24 free fermions in a polyomino of 14 squares

· A B C ·
D E F G H
I J K L M
N · · · ·

A to N are unit squares. Spinless fermions fill the lowest 24 levels λₙ of the continuum −∇² in their union, which has hard walls. Bound each level and the total energy. Do these levels obey Pólya's conjecture?

Bounds are rounded outwards (lower ones down, upper ones up), and the levels' ratios to Pólya's bound are rounded down. Gaps and percentages come from the printed bounds.

With area 14, the Li–Yau bound on the sum is 2π×24²/14 ≥ 258.5. Cutting the region into rectangles, and freeing each side that isn't entirely wall, lowers every level. A rectangle's levels are π² times the sum of (half-waves/length)² along x and y:

piece | size | hard on | levels/π²
ABCEFGJKL | 3×3 | bottom, top | 0 + (1/3)² = 1/9; (1/3)² + (1/3)² = 2/9; 0 + (2/3)² = 4/9; (1/3)² + (2/3)² = 5/9; (2/3)² + (1/3)² = 5/9; (2/3)² + (2/3)² = 8/9; 0 + 1 = 1; (1/3)² + 1 = 10/9; 1 + (1/3)² = 10/9; (2/3)² + 1 = 13/9; 1 + (2/3)² = 13/9; 0 + (4/3)² = 16/9; (1/3)² + (4/3)² = 17/9; (4/3)² + (1/3)² = 17/9; 1 + 1 = 2; (2/3)² + (4/3)² = 20/9; (4/3)² + (2/3)² = 20/9; too high: 0 + (5/3)² = 25/9
DIN | 1×3 | left, bottom, top | (1/2)² + (1/3)² = 13/36; (1/2)² + (2/3)² = 25/36; (1/2)² + 1 = 5/4; (1/2)² + (4/3)² = 73/36; (3/2)² + (1/3)² = 85/36; too high: (3/2)² + (2/3)² = 97/36
HM | 1×2 | right, bottom, top | (1/2)² + (1/2)² = 1/2; (1/2)² + 1 = 5/4; too high: (1/2)² + (3/2)² = 5/2

Hard partitions raise every level:

piece | size | levels/π²
ABC | 3×1 | (1/3)² + 1 = 10/9; (2/3)² + 1 = 13/9; 1 + 1 = 2; (4/3)² + 1 = 25/9; too high: (5/3)² + 1 = 34/9
DEFGHIJKLM | 5×2 | (1/5)² + (1/2)² = 29/100; (2/5)² + (1/2)² = 41/100; (3/5)² + (1/2)² = 61/100; (4/5)² + (1/2)² = 89/100; (1/5)² + 1 = 26/25; (2/5)² + 1 = 29/25; 1 + (1/2)² = 5/4; (3/5)² + 1 = 34/25; (4/5)² + 1 = 41/25; (6/5)² + (1/2)² = 169/100; 1 + 1 = 2; (7/5)² + (1/2)² = 221/100; (1/5)² + (3/2)² = 229/100; (2/5)² + (3/2)² = 241/100; (6/5)² + 1 = 61/25; (3/5)² + (3/2)² = 261/100; (8/5)² + (1/2)² = 281/100; (4/5)² + (3/2)² = 289/100; (7/5)² + 1 = 74/25; too high: 1 + (3/2)² = 13/4
N | 1×1 | 1 + 1 = 2; too high: 1 + 2² = 5

Crouzeix–Raviart levels μₙ on triangles of diameter at most h give 1/λₙ ≤ 1/μₙ + (0.1893h)² (Liu). This proves λ₂₇ ≥ 30.8, which lets the Lehmann–Goerisch method turn 26 piecewise polynomial Ritz functions into lower bounds. Level by level, there are four lower bounds and two upper ones:

n | ≥ cut | ≥ enclosing 5×4 box | ≥ Liu | ≥ Lehmann | ≤ Ritz | ≤ partitioned
1 | 1.09 | 1.01 | 1.77 | 1.77783 | 1.77784 | 2.87
2 | 2.19 | 2.19 | 3.44 | 3.45449 | 3.45450 | 4.05
3 | 3.56 | 2.86 | 4.75 | 4.76827 | 4.76828 | 6.03
4 | 4.38 | 4.04 | 5.98 | 6.01137 | 6.01138 | 8.79
5 | 4.93 | 4.16 | 6.88 | 6.91322 | 6.91324 | 10.27
6 | 5.48 | 5.94 | 8.99 | 9.03404 | 9.03405 | 10.97
7 | 5.48 | 6.02 | 9.69 | 9.76730 | 9.76733 | 11.45
8 | 6.85 | 6.93 | 10.85 | 10.91784 | 10.91785 | 12.34
9 | 8.77 | 7.13 | 11.42 | 11.49839 | 11.49841 | 13.43
10 | 9.86 | 8.78 | 12.58 | 12.65087 | 12.65088 | 14.26
11 | 10.96 | 9.10 | 13.26 | 13.34066 | 13.34068 | 16.19
12 | 10.96 | 10.26 | 15.21 | 15.30041 | 15.30043 | 16.68
13 | 12.33 | 10.48 | 16.12 | 16.24685 | 16.24688 | 19.74
14 | 12.33 | 11.44 | 16.37 | 16.47063 | 16.47066 | 19.74
15 | 14.25 | 11.86 | 18.28 | 18.44750 | 18.44752 | 19.74
16 | 14.25 | 12.33 | 19.60 | 19.73920 | 19.73921 | 21.82
17 | 17.54 | 13.42 | 19.83 | 20.04070 | 20.04080 | 22.61
18 | 18.64 | 14.82 | 21.02 | 21.20966 | 21.20970 | 23.79
19 | 18.64 | 15.42 | 21.29 | 21.50660 | 21.50667 | 24.09
20 | 19.73 | 15.81 | 23.14 | 23.41646 | 23.41664 | 25.76
21 | 20.01 | 16.18 | 24.61 | 24.84084 | 24.84120 | 27.42
22 | 21.93 | 16.67 | 25.16 | 25.42360 | 25.42400 | 27.74
23 | 21.93 | 17.00 | 26.55 | 26.85756 | 26.85818 | 28.53
24 | 23.30 | 18.97 | 27.25 | 27.59330 | 27.59386 | 29.22

Below, bracketing sums the cut and partitioned columns, and the finer Liu row and the last row sum theirs. The other rows are separate runs. Rows with a polynomial degree use Lehmann–Goerisch and Ritz, on meshes that are plain or graded towards the re-entrant corners. Liu's totals are compared with the last upper bound.

method | size | total ≥ | total ≤ | gap/upper | time
bracketing | 3 and 3 pieces | 289 | 418 | 31% | –
Liu, h = 0.35 | 636 edges | 325.6 | – | 11% | 0.1 s
Liu, h = 0.088 | 10608 edges | 364.0 | – | 0.88% | 2.2 s
degree 2 | 189 functions | 293 | 382 | 23% | 50 ms
degree 3 | 451 functions | 363.6 | 368.1 | 1.2% | 70 ms
degree 3, graded | 757 functions | 365.2 | 367.7 | 0.68% | 80 ms
degree 5, graded | 3051 functions | 367.2275 | 367.2302 | 0.00074% | 0.3 s

Pólya's λₙ ≥ 4πn/14 holds for all 24: in order, the levels are at least 1.98, 1.92, 1.77, 1.67, 1.54, 1.67, 1.55, 1.52, 1.42, 1.40, 1.35, 1.42, 1.39, 1.31, 1.37, 1.37, 1.31, 1.31, 1.26, 1.30, 1.31, 1.28, 1.30, 1.28 times as high. Summed, it would give 269.2, or 73% of the last upper bound.